Closed-form bounds for a C₁₄H₁₄ hydrocarbon with one hexagon in the Hubbard model

The molecule is C₁₄H₁₄, with the SMILES C=CC=CC1=CC(=C)C=CC1=CC=C. Its 14 carbons, numbered in that order, have one π orbital each, and the 14 bonds are 1–2–…–8, 9–10–11–12–13–14, 5–11 and 7–9. The Hamiltonian is H = −t Σ hᵢⱼ + U Σ nᵢ↑nᵢ↓, where hᵢⱼ = Σσ (c†ᵢσ cⱼσ + h.c.) hops along a bond. Here t = 1 and U = 1, so energies are in units of t.

We bracket E₀, the lowest energy of this finite lattice model with 14 π electrons, from the bond graph and its spectrum. Working figures are rounded, while bounds come from interval arithmetic.

Bounds are rounded outwards (lower ones down, upper ones up), and working figures to the nearest. Gaps and percentages come from the printed bounds, and a percentage after “at least” is rounded down.

The graph is bipartite, with the seven atoms 1, 3, 5, 7, 10, 12 and 14 on one sublattice and seven on the other, so by Lieb's theorem the ground state has spin 0. Its adjacency matrix A has no zero eigenvalues, and the eigenvalues are ±x, where y = x² solves y⁷ − 14y⁶ + 74y⁵ − 188y⁴ + 238y³ − 138y² + 27y − 1 = 0. So x = 2.3029, 1.7089, 1.6577, 1.2308, 1.0927, 0.5214 and 0.2186. Dropping the repulsion gives E₀ ≥ −2Σx ≥ −17.466.

At half filling the repulsion equals 0.5Σ(nᵢ − 1)². Shared equally among each atom's bonds, it leaves 14 dimers, whose lowest states are singlets at w/2 − √(w²/4 + 4), with w the mean of 1/degree over the two ends.

degrees | bonds | w | energy ≥
1 and 2 | 2 | 3/4 | −1.6599
1 and 3 | 1 | 2/3 | −1.6943
2 and 2 | 4 | 1/2 | −1.7656
2 and 3 | 6 | 5/12 | −1.8025
3 and 3 | 1 | 1/3 | −1.8403

These add up to −24.7318, worse than dropping the repulsion. Give each atom all of its repulsion and half of each hop. Its d neighbours act as one orbital with hopping √d/2, so that star's lowest energy is 0.25 − √(0.0625 + d). With three of degree 1, eight of degree 2 and three of degree 3, E₀ ≥ −3×0.7808 − 8×1.1862 − 3×1.5000 = −16.3320.

Langer and Mattis's bound splits H − 3.5 by spin, into two copies of Tσ + 0.25Σsᵢ(nᵢσ − ½), where Tσ is one spin's hopping and sᵢ = 2nᵢ,−σ − 1 = ±1 is conserved. With s the diagonal matrix of those signs, each is at least −½tr√(A² + 0.0625 − 0.25(As + sA)). Changing sign on one sublattice reverses only the last term, so by concavity it can be dropped:
E₀ ≥ 3.5 − tr√(A² + 0.0625) ≈ 3.5 − 2(2.3164 + 1.7271 + 1.6764 + 1.2559 + 1.1209 + 0.5782 + 0.3321) = −14.5140, and the certified bound is E₀ ≥ −14.515.

From above, the free determinant has double occupancy 1/4 on each atom, so E₀ ≤ 3.5 − 2Σx ≤ −13.965.

The free determinant Φ can also be mixed with Σ(nᵢ↑ − ½)(nᵢ↓ − ½)Φ. Φ's bond orders pᵢⱼ = (sign A)ᵢⱼ are 0.870 (1–2), 0.484 (2–3), 0.787 (3–4), 0.461 (4–5), 0.707 (5–6), 0.433 (5–11), 0.486 (6–7), 0.730 (7–8), 0.456 (7–9), 0.797 (9–10), 0.491 (10–11), 0.666 (11–12), 0.528 (12–13) and 0.838 (13–14). Before rounding, they have Σp⁴ = 3.060 over all pairs and Σp³ = 4.047 over bonds. By Wick's theorem the new state has norm² v = (14 + 2×3.060)/16 = 1.258, and lies (17.466 + 2×4.047)/(4v) = 5.079 above Φ. This two-state mixture has about −13.966 + 2.5395 − √(2.5395² + v), and gives E₀ ≤ −14.202.

With the two-state mixture, −14.515 ≤ E₀ ≤ −14.202, a gap of 2.2% of that state's binding energy from separate atoms. A matrix-product state of bond dimension 200 reaches −14.264, so at least 19% of that gap is on the upper side. Redoing the closed-form constructions at other U gives:

U | E₀ ≥ | ≤ free determinant | ≤ two-state mixture | gap to the best of these
0.25 | −16.630 | −16.590 | −16.606 | 0.14%
0.5 | −15.865 | −15.715 | −15.777 | 0.56%
2 | −12.334 | −10.465 | −11.314 | 9.0%
3 | −10.638 | −6.965 | −8.641 | 23%
4 | −9.290 | −3.465 | −6.080 | 53%